Two electrons in a box with a barrier, in one dimension

Two electrons (ħ = m = 1) move in the continuum between hard walls at x = ±4, in the potential v(x) = 2χ[0, 1], where χ is 1 on its interval and 0 elsewhere. They have the softened Coulomb repulsion w(r) = 1/√(r² + 0.25). E is the lowest singlet, and E′ the lowest triplet.

Bounds, including those on w, one-electron levels and Onsager's cost, are rounded outwards (lower ones down, upper ones up). Tabulated gaps come from the printed numbers.

The lowest one-electron levels are:
orbital | free wavenumber | energy to first order in v | certified at least
1 | (1/8)π | 0.077 + 0.475 | 0.238
2 | (1/4)π | 0.308 + 0.091 | 0.398
3 | (3/8)π | 0.694 + 0.325 | 0.948
4 | (1/2)π | 1.234 + 0.250 | 1.535
Dropping w gives E ≥ 2 × 0.238 = 0.476, and w ≥ w(8) ≥ 0.124 raises that to 0.600.

Onsager: w is positive definite, so the two electrons with countercharges 0.7 and 0.5 at −2 and 2.25 have energy ≥ 0, self-terms included. In place of their repulsion, v gains 0.7w(|x + 2|) + 0.5w(|x − 2.25|), at a cost of ½(2 + 0.7² + 0.5²)w(0) + 0.35w(4.25) ≤ 2.822. The new levels give E ≥ 2 × 1.183 − 2.822 = −0.456, worse than dropping w.

A preliminary trial state gives E ≤ 0.91. Bazley's inequality w ≥ P[P(w + c)⁻¹P]⁻¹P − c holds for any projection P and shift c > 0. If P keeps the orbital products with energy under the cutoff 0.91 + c, all others stay at or above 0.91, and a finite matrix gives the bound. For the orbitals (1,1) alone, ⟨w⟩ ≈ 1.092 would become 1/0.6102 − 0.7 ≈ 0.939 at c = 0.7. The cutoff 1.61 keeps five singlets and gives 0.901. The final trial state's main configurations in the first eight orbitals have these uncertified weights.
orbitals | energy | in that matrix's lowest state | in the final trial state
(1,2) | 0.238 + 0.398 = 0.636 | 0.8893 | 0.8882
(1,1) | 2 × 0.238 = 0.476 | 0.0669 | 0.0660
(2,2) | 2 × 0.398 = 0.796 | 0.0327 | 0.0330
(2,3) | 0.398 + 0.948 = 1.346 | 0.0058 | 0.0060
(1,3) | 0.238 + 0.948 = 1.186 | 0.0053 | 0.0052
(1,4) | 0.238 + 1.535 = 1.773 | left out | 0.0013
all others | – | under 0.0005 | 0.0003

Rayleigh–Ritz gives upper bounds, and gaps are relative to w's effect, 0.427.
c | cutoff | states | lower | upper | gap | time
0.7 | 1.61 | 5 | 0.9019 | 0.9047 | 0.66% | 70 ms
3 | 3.91 | 16 | 0.902491 | 0.902546 | 0.013% | 70 ms
10 | 10.91 | 51 | 0.902500 | 0.902521 | 0.0049% | 80 ms
At the fixed cutoff 3.91, c = 0.15 gives 0.902388, c = 1.5 gives 0.902469, c = 3 gives 0.902491 and c = 3.3 gives only the omitted states' 3.91 − 3.3 = 0.61. Altogether 0.902500 ≤ E ≤ 0.902521. Even without w, the enclosures of the orbital energies would leave a gap of 1.7×10⁻⁵.

The same method encloses the other state.
state | bound without w | main orbitals and weight | lower | upper | minus E
lowest triplet | 0.636 | (1,2), 99% | 0.904029 | 0.904048 | [0.001508, 0.001548]

Other repulsions give:
w | E | E′ − E
0.1/√(r² + 0.25) | [0.58261, 0.58264] | [0.08263, 0.08269]
0.25/√(r² + 0.25) | [0.68840, 0.68844] | [0.01763, 0.01770]
0.5/√(r² + 0.25) | [0.76807, 0.76810] | [0.00501, 0.00507]
1.5/√(r² + 0.25) | [1.03075, 1.03078] | [0.00062, 0.00067]